Random isotopes in a harmonic two-leg ladder: the zero-point energy

Atoms of mass 1 on the infinite two-leg ladder have one displacement x each. A site has 2 leg bonds and 1 rung bond. A bond costs ½K(x_i − x_j)², with K = 2 (leg) and 1 (rung). Independently, with probability 2/3, each atom has its mass multiplied by 2.
Bound the quantum ground-state energy per atom, e, with ħ = 1.

Bounds and ranges, including those in percent, are rounded outwards (lower ends down, upper ends up). Gaps and other percentages come from the printed bounds.

Let ξ = 1 or 1/2 be the factor on an atom's inverse mass, so that ξ_k = ⟨ξᵏ⟩ = 2/3, 1/2, 5/12, 3/8, 17/48. With D the force-constant matrix in mass-weighted coordinates, e = ½ tr √D per atom. This is 1.043254 to 1.043298 if every ξ = 1, and 0.737692 to 0.737723 if every ξ = 1/2. It is jointly concave in the ξ's and, as a trace norm, jointly convex in their square roots. By Jensen's inequality, the uniform crystal with ξ = 2/3 gives e ≤ 0.85185, and that with ξ = 0.6476 ≤ ⟨√ξ⟩² gives e ≥ 0.83954. The latter is also the energy of two pure domains, up to rounding.

At most μ₀ = 1 mode per atom can have ω > 0. The moments μ_k = tr Dᵏ per atom are sums over closed walks on the atoms. Staying has the weight 5/m, and stepping along a bond −K/m. Using one atom j times brings a factor ξ_j:
μ₁ = 5ξ₁ = 10/3
μ₂ = 25ξ₂ + 9ξ₁² = 33/2
μ₃ = 125ξ₃ + 135ξ₁ξ₂ = 1165/12
μ₄ = 625ξ₄ + 900ξ₁ξ₃ + 483ξ₂² + 96ξ₁²ξ₂ + 16ξ₁⁴ = 407993/648
μ₅ = 3125ξ₅ + 5625ξ₁ξ₄ + 6450ξ₂ξ₃ + 1200ξ₁²ξ₃ + 1200ξ₁ξ₂² + 400ξ₁³ξ₂ = 1874125/432

Now 2e sums ω over the modes, and μ_k sums ω²ᵏ. By Hölder's inequality, e ≤ ½√(μ₀μ₁) ≤ 0.9129 and e ≥ ½√(μ₁³/μ₂) ≥ 0.7491. Polynomials that are nonnegative for ω ≥ 0 and have no odd power beyond ω, summed over the modes, do better:
(ω − 1.5)²(ω − 2.5)²(ω² + 8ω + 19.75) = ω⁶ − 20.75ω⁴ + 238.1875ω² − 480ω + 277.734375 ≥ 0, so 960e ≤ 277.734375μ₀ + 238.1875μ₁ − 20.75μ₂ + μ₃, or e ≤ 0.8609.
ω(ω − 1.5)²(ω − 2.5)²(316ω³ + 2528ω² + 7201ω + 7680) = 316ω⁸ − 5597ω⁶ + 36387.25ω⁴ − 129135.9375ω² + 108000ω ≥ 0, so 216000e ≥ 129135.9375μ₁ − 36387.25μ₂ + 5597μ₃ − 316μ₄, or e ≥ 0.8077.

Such polynomials with n double roots need the moments up to μ_2n, and the best roots are Gauss nodes. The moments are exact, from an expansion in the fluctuations of ξ with the listed number of terms.
n | μ_2n/μ_(2n−1) | terms | e ≥ | e ≤ | gap/upper bound | seconds from n − 1 to n
2 | 6.49 | 117 | 0.813 | 0.859 | 5.4% | 0.004
3 | 7.18 | 451 | 0.8283 | 0.8491 | 2.4% | 0.004
4 | 7.57 | 1550 | 0.8335 | 0.8456 | 1.4% | 0.006
5 | 7.82 | 4970 | 0.8356 | 0.8436 | 0.95% | 0.01
6 | 8.01 | 15224 | 0.8370 | 0.8427 | 0.68% | 0.06
8 | 8.27 | 131974 | 0.8386 | 0.8418 | 0.38% | 0.6
10 | 8.44 | 1073386 | 0.83928 | 0.84135 | 0.25% | 5
11 | 8.50 | 3015342 | 0.83950 | 0.84122 | 0.20% | 16
The moments haven't caught up with the lower bound from uniform crystals, and 0.83954 ≤ e ≤ 0.84122.

The random mixture lies at most 0.20% above two pure domains. At other probabilities, with n = 10 or the domains for the lower bound:
probability | μ₁ | μ₂ | e ≥ | e ≤ | excess over domains
0.1 | 4.75 | 31.2475 | 1.01269 (domains) | 1.01382 | at most 0.12%
0.25 | 4.375 | 27.203125 | 0.96686 (domains) | 0.96849 | at most 0.17%
0.5 | 3.75 | 20.6875 | 0.89047 (domains) | 0.89242 | at most 0.22%
0.75 | 3.125 | 14.453125 | 0.81408 (domains) | 0.81571 | at most 0.20%
0.9 | 2.75 | 10.8475 | 0.76824 (domains) | 0.76939 | at most 0.15%